Weighted clusters for the spin-1/2 Heisenberg model in a field on a five-coordinated tetragonal net, J = (1, 0.8, 0.8), h = 2

Spins 1/2 sit on an infinite five-coordinated tetragonal net. Its 3D cell has eight sites (A1 to A8), and A7(0,−1,0) is A7 shifted by (0,−1,0) cells. Each cell's 20 bonds form three symmetry classes:
class 1, J₁ = 1: A1–A7, A1–A7(0,−1,0), A2–A3, A2–A3(1,0,0), A4–A6, A4–A6(0,1,0), A5–A8, A5–A8(−1,0,0) (making chains)
class 2, J₂ = 0.8: A1–A2, A1–A5, A2–A6(0,0,1), A3–A4(−1,0,1), A3–A7, A4–A8(0,1,0), A5–A6, A7–A8(−1,1,0) (making chains)
class 3, J₃ = 0.8: A1–A3(0,0,−1), A2–A4, A5–A7(0,−1,−1), A6–A8(0,0,−1) (making dimers)
H = Σ J Sᵢ·Sⱼ − h Σ Sᶻᵢ counts each bond once, with h = 2 and ħ = 1. Bound the ground-state energy per site, e.

Bounds are rounded outwards (lower ones down, upper ones up). Unless stated otherwise, gaps and percentages come from the printed numbers.

Let c₁, c₂, c₃ be the means of ⟨S·S⟩ over each class and m that of ⟨Sᶻ⟩ over the sites. Then e = c₁ + 0.8 c₂ + 0.4 c₃ − 2m. Let each bond take the field (5/11)|J| from each end. One bond splits by its total Sᶻ, with levels −0.75, 0.25, −9/44, 31/44 in class 1; −0.6, 0.2, −9/55, 31/55 in classes 2 and 3. Term by term, e ≥ −0.75 − (3/2) × 0.6 = −1.6500.

Any state bounds e from above. These repeat a unit along the given cell vectors, perhaps with commuting or disjoint gates on top, so that interval arithmetic can evaluate them on the infinite lattice.
optimized unit | repeated by | e ≤
16 unentangled spins | (1,0,0) (0,1,0) (0,0,2) | −0.7149
16 spins with 40 commuting gates exp(−iθSᶻSᶻ), one a bond, in local axes | (1,0,0) (0,1,0) (0,0,2) | −0.7860
one 16-site cluster | (1,0,0) (0,1,0) (0,0,2) | −0.7562
one 16-site cluster joined by four 4-site gates | (1,0,0) (0,1,0) (0,0,2) | −0.7858

For Anderson's cluster bound, spread one cell's total couplings, 8 for c₁, 6.4 for c₂, 3.2 for c₃ and −16 for m, over the matching terms in a cluster, to make an operator W. Averaged over its symmetry copies, ⟨W⟩ = 8e in the ground state, so e ≥ λ/8 for its lowest eigenvalue λ. The weights can be tuned, and other terms added with weights that cancel over equivalent places, since neither changes that average. These are six of 50 clusters tried with tuned weights, each the best trade-off of bound and simplicity in its size range, except V, picked as a weaker contrast:
I, A1 with four of its five neighbours and one further site: A1, A5, A2, A3(0,0,−1), A7, A3
II, A1 with its five neighbours and two further sites: A1, A5, A2, A3(0,0,−1), A7(0,−1,0), A7, A3, A8(−1,0,0)
III, A1 with its five neighbours and four further sites: A1, A5, A2, A3(0,0,−1), A7(0,−1,0), A7, A3, A8(−1,0,0), A6(0,0,1), A8
IV, a class-2 bond with its eight neighbours and two further sites: A1, A2, A3, A7, A5, A6(0,0,1), A4, A7(0,−1,0), A3(0,0,−1), A3(1,0,0), A8, A8(−1,0,0)
V, a class-3 bond with six of its eight neighbours and four further sites: A1, A3(0,0,−1), A5, A4(−1,0,0), A2, A7(0,0,−1), A7, A2(0,0,−1), A6, A8(−1,1,0), A4, A5(0,1,0)
VI, a class-2 bond with its eight neighbours and three further sites: A1, A2, A3, A7, A5, A6(0,0,1), A4, A7(0,−1,0), A3(0,0,−1), A3(1,0,0), A8, A6, A8(−1,0,0)

The table has certified lower bounds on e, with the number of free weights in brackets. The gap is from a row's best bound to the best trial state's energy, relative to that energy's magnitude, 0.7860.
cluster | sites | bonds by class | equal weights | tuned weights | added pair terms | added three-site terms | gap | seconds
I | 6 | 2+3+1 | −1.2726 | −1.0264 (8) | −1.0257 (14) | −1.0256 (22) | 30% | 0.3
II | 8 | 4+4+1 | −1.1411 | −0.9496 (13) | −0.8952 (31) | −0.8910 (55) | 13% | 1
III | 10 | 5+5+2 | −1.0414 | −0.9182 (18) | −0.8801 (62) | −0.8762 (166) | 11% | 14
IV | 12 | 6+5+3 | −1.0945 | −0.9028 (22) | −0.8709 (102) | not run | 11% | 14
V | 12 | 4+8+3 | −1.1633 | −0.9541 (10) | −0.9388 (34) | −0.9334 (82) | 19% | 12
VI | 13 | 7+6+3 | −1.0396 | −0.8909 (25) | not run | not run | 13% | 8
On IV, tuned weights close 62% of the gap from −1.0945 and added pair terms 10%. The 10 sites of III beat the 12 of V by 0.0572.

Number the sites of II from 1 to 8. Each row's terms share its weight evenly.
for | terms | equal weight | mean in a ground state of that W | tuned weight
c₁ | 1–5 | 2 | −0.300 | 3.7
c₁ | 1–6 | 2 | −0.300 | 3.7
c₁ | 2–8 | 2 | −0.561 | 0.3
c₁ | 3–7 | 2 | −0.561 | 0.3
c₂ | 1–2 | 1.6 | −0.234 | 2.9
c₂ | 1–3 | 1.6 | −0.234 | 2.9
c₂ | 5–8 | 1.6 | −0.413 | 0.3
c₂ | 6–7 | 1.6 | −0.413 | 0.3
c₃ | 1–4 | 3.2 | −0.505 | 3.2
m | 1 | −2 | −0.240 | −8.5
m | 2 | −2 | 0.277 | −1.3
m | 3 | −2 | 0.277 | −1.2
m | 4 | −2 | 0.352 | −1.2
m | 5 | −2 | 0.354 | −1.6
m | 6 | −2 | 0.354 | −1.6
m | 7 | −2 | −0.186 | −0.3
m | 8 | −2 | −0.186 | −0.3
Equal weights let m be −0.240 on site 1 but 0.354 on the equivalent site 6. Tuning gives these two terms the weights −8.5 and −1.6, and both means become 0.177 in a mixture of the tuned W's lowest states. For total Sᶻ = −1, 0, 1, 2, 3, W's lowest levels are −6.8476, −7.3450, −7.5993, −7.5980, −7.3527, and no other sector goes below the least of them. With these rounded weights, interval Cholesky factorization proves W ≥ −7.5994, so e ≥ −0.9500. The table's −0.9496 comes from a separate certificate, with the weights tuned to seven decimals.

That optimum still tells apart operators that the lattice makes equivalent. Added terms equalize the sets (a), (b) and (c) in turn, each the best of up to four tried, using three of the 18 further free weights.
set | added terms | mean just before its turn | weight
(a) | SˣSˣ + SʸSʸ on 4–8 | −0.224 | −1.01
(a) | SˣSˣ + SʸSʸ on 7–8 | 0.204 | 1.01
(b) | SˣSˣ + SʸSʸ on 1–8 | 0.089 | −1.7
(b) | SˣSˣ + SʸSʸ on 3–6 | 0.212 | 1.7
(c) | SˣSˣ + SʸSʸ on 1–7 | 0.088 | −1.43
(c) | SˣSˣ + SʸSʸ on 2–5 | 0.204 | 1.43
The 17 earlier weights are now 3.5, 3.35, 0.7, 0.45, 2.6, 2.67, 0.76, 0.37, 3.2, −7.81, −1.29, −1.06, −1.17, −1.71, −1.23, −0.72, −1.01. With this rounding, W ≥ −7.1940, so e ≥ −0.8993, a gain of 0.0507. With unrounded weights, the three steps bring 42%, 38% and 19% of the gain (99% in all, owing to rounding). The table's −0.8952 comes from a separate certificate, with all 31 free weights tuned to seven decimals.

The best lower bound is the table's entry for IV with added pair terms, whose certificate isn't printed. So −0.8709 ≤ e ≤ −0.7860, which is 0.0711 to 0.1560 below the unentangled state's −0.7149. Diagonalizing 16 sites with periods (1,1,0) (1,−1,0) (0,0,1) gives an uncertified −0.7317, which the upper bound rules out for the infinite lattice.
uncertified mean | optimum of cluster IV | best trial state | difference × coefficient in e
c₁ | −0.2868 | −0.2188 | 0.0680
c₂ | −0.1296 | −0.1288 | 0.0006
c₃ | −0.2362 | −0.1602 | 0.0304
m | 0.1930 | 0.2001 | −0.0142
The last column adds up to 0.0848, which differs from cluster IV's gap of 0.0849 owing to rounding.

Retuning cluster IV, without added terms, at other values of h gives these bounds, beside its uncertified means:
h | e ≥ | c₁ | c₂ | c₃ | m
0.5 | −0.7492 | −0.38 | −0.28 | −0.32 | 0.04
1 | −0.7782 | −0.36 | −0.27 | −0.31 | 0.08
1.5 | −0.8302 | −0.33 | −0.24 | −0.29 | 0.13
2.5 | −1.0017 | −0.24 | −0.14 | −0.21 | 0.23
3 | −1.1256 | −0.18 | −0.09 | −0.17 | 0.27
4 | −1.4574 | 0.07 | 0.09 | 0.08 | 0.41
Used as a trial state at another h, the original ground state has energy e + (−m)(h − 2), which can't be below that row's bound. Since e ≤ −0.7860, h = 4 gives m ≤ (−1.4574 + 0.7860)/(−2) ≤ 0.336 and h = 0.5 gives m ≥ (−0.7492 + 0.7860)/1.5 ≥ 0.024.